The one-dimensional soft-Coulomb model of [H–Li–H]³⁺

Two electrons on a continuous line repel by w(r) = 1/√(r² + 1), in atomic units. Fixed nuclei of charges 1, 3 and 1 at x = −2, −0.5 and 2 attract each with v(x) = −1/√((x + 2)² + 1) − 3/√((x + 0.5)² + 1) − 1/√((x − 2)² + 1). E is the lowest singlet, and E′ the second singlet. Nuclear repulsion is not included.

Bounds, including those on v and orbital energies, are rounded outwards (lower ones down, upper ones up). Gaps come from the printed numbers.

Cutting the line at ±8 with Neumann conditions can only lower E, and v ≥ −0.661 outside. With one or two electrons out there, their repulsion dropped and the rest bounded as below, the energy is at least −3.321 − 0.661 = −3.982 or −2 × 0.661 = −1.322. So a lower bound for |x| < 8 holds on the whole line, up to −3.982.

At the nuclei, v(−2) = −1 − 3/√3.25 − 1/√17 = −2.907, v(−0.5) = −1/√3.25 − 3 − 1/√7.25 = −3.926 and v(2) = −1/√17 − 3/√7.25 − 1 = −2.357. Inside the cuts, orbitals 1 to 5 have energies of at least −3.321, −2.428, −1.911, −1.428, −1.066. Dropping w gives E ≥ −2 × 3.321 = −6.642.

A preliminary trial state gives E ≤ −5.87. Bazley's inequality w ≥ P[P(w + c)⁻¹P]⁻¹P − c holds for any projection P and shift c > 0. If P keeps the orbital products with energy under the cutoff −5.87 + c, all others stay at or above −5.87, and a finite matrix gives the bound. For the orbitals (1,1) alone, ⟨w⟩ ≈ 0.783 would become 1/0.7986 − 0.5 ≈ 0.752 at c = 0.5. The cutoff −5.37 keeps (1,1) and (1,2), where 1/(w + 0.5) ≈ [[0.799, −0.008], [−0.008, 0.855]]. From unrounded entries and orbital energies, H becomes [[−5.888, 0.012], [0.012, −5.079]], which gives −5.889. The best trial state's main configurations in the first eight orbitals have these uncertified weights.
orbitals | energy | in that matrix's lowest state | in the best trial state
(1,1) | −2 × 3.321 = −6.642 | 0.9998 | 0.9855
(1,3) | −3.321 − 1.911 = −5.232 | left out | 0.0085
(2,2) | −2 × 2.428 = −4.856 | left out | 0.0042
(1,4) | −3.321 − 1.428 = −4.749 | left out | 0.0005
(2,4) | −2.428 − 1.428 = −3.856 | left out | 0.0003
(1,2) | −3.321 − 2.428 = −5.749 | 0.0002 | 0.0002
(1,5) | −3.321 − 1.066 = −4.387 | left out | 0.0002
all others | – | under 0.0005 | 0.0006

Rayleigh–Ritz with walls at ±8 gives upper bounds, and gaps are relative to w's effect, 0.764.
c | cutoff | Neumann states | lower | upper | gap | time
0.5 | −5.37 | 2 | −5.889 | −5.858 | 4.1% | 70 ms
1.5 | −4.37 | 6 | −5.8798 | −5.8760 | 0.50% | 70 ms
3 | −2.87 | 21 | −5.87868 | −5.87790 | 0.10% | 80 ms
5 | −0.87 | 59 | −5.87850 | −5.87832 | 0.024% | 90 ms
10 | 4.13 | 170 | −5.878462 | −5.878448 | 0.0018% | 0.14 s
So −5.878462 ≤ E ≤ −5.878448. Removing one electron leaves [H–Li–H]⁴⁺ in [−3.32028, −3.32027], costing 2.558168 to 2.558192.

The same method encloses the other state.
state | bound without w (inside the cuts) | main orbitals and weight | lower | upper | minus E
second singlet | −5.749 | (1,2), 93% | −5.0856183 | −5.0856129 | [0.7928297, 0.7928491]

Moving the three nuclei gives:
spacings | nuclear repulsion | that plus E | E′ − E
0.5, 1.5 | 3w(0.5) + 3w(1.5) + w(2) = 4.7946 | [−1.90602, −1.90601] | [1.04200, 1.04202]
1, 2 | 3w(1) + 3w(2) + w(3) = 3.7792 | [−2.49537, −2.49536] | [0.89445, 0.89447]
1.5, 2.5 | 3w(1.5) + 3w(2.5) + w(4) = 3.0208082 | [−2.857654, −2.857639] | [0.7928297, 0.7928491]
2, 3 | 3w(2) + 3w(3) + w(5) = 2.4864 | [−3.05781, −3.05780] | [0.72954, 0.72956]
3, 4 | 3w(3) + 3w(4) + w(7) = 1.8177 | [−3.25872, −3.25871] | [0.67148, 0.67150]
The total falls at each step outwards.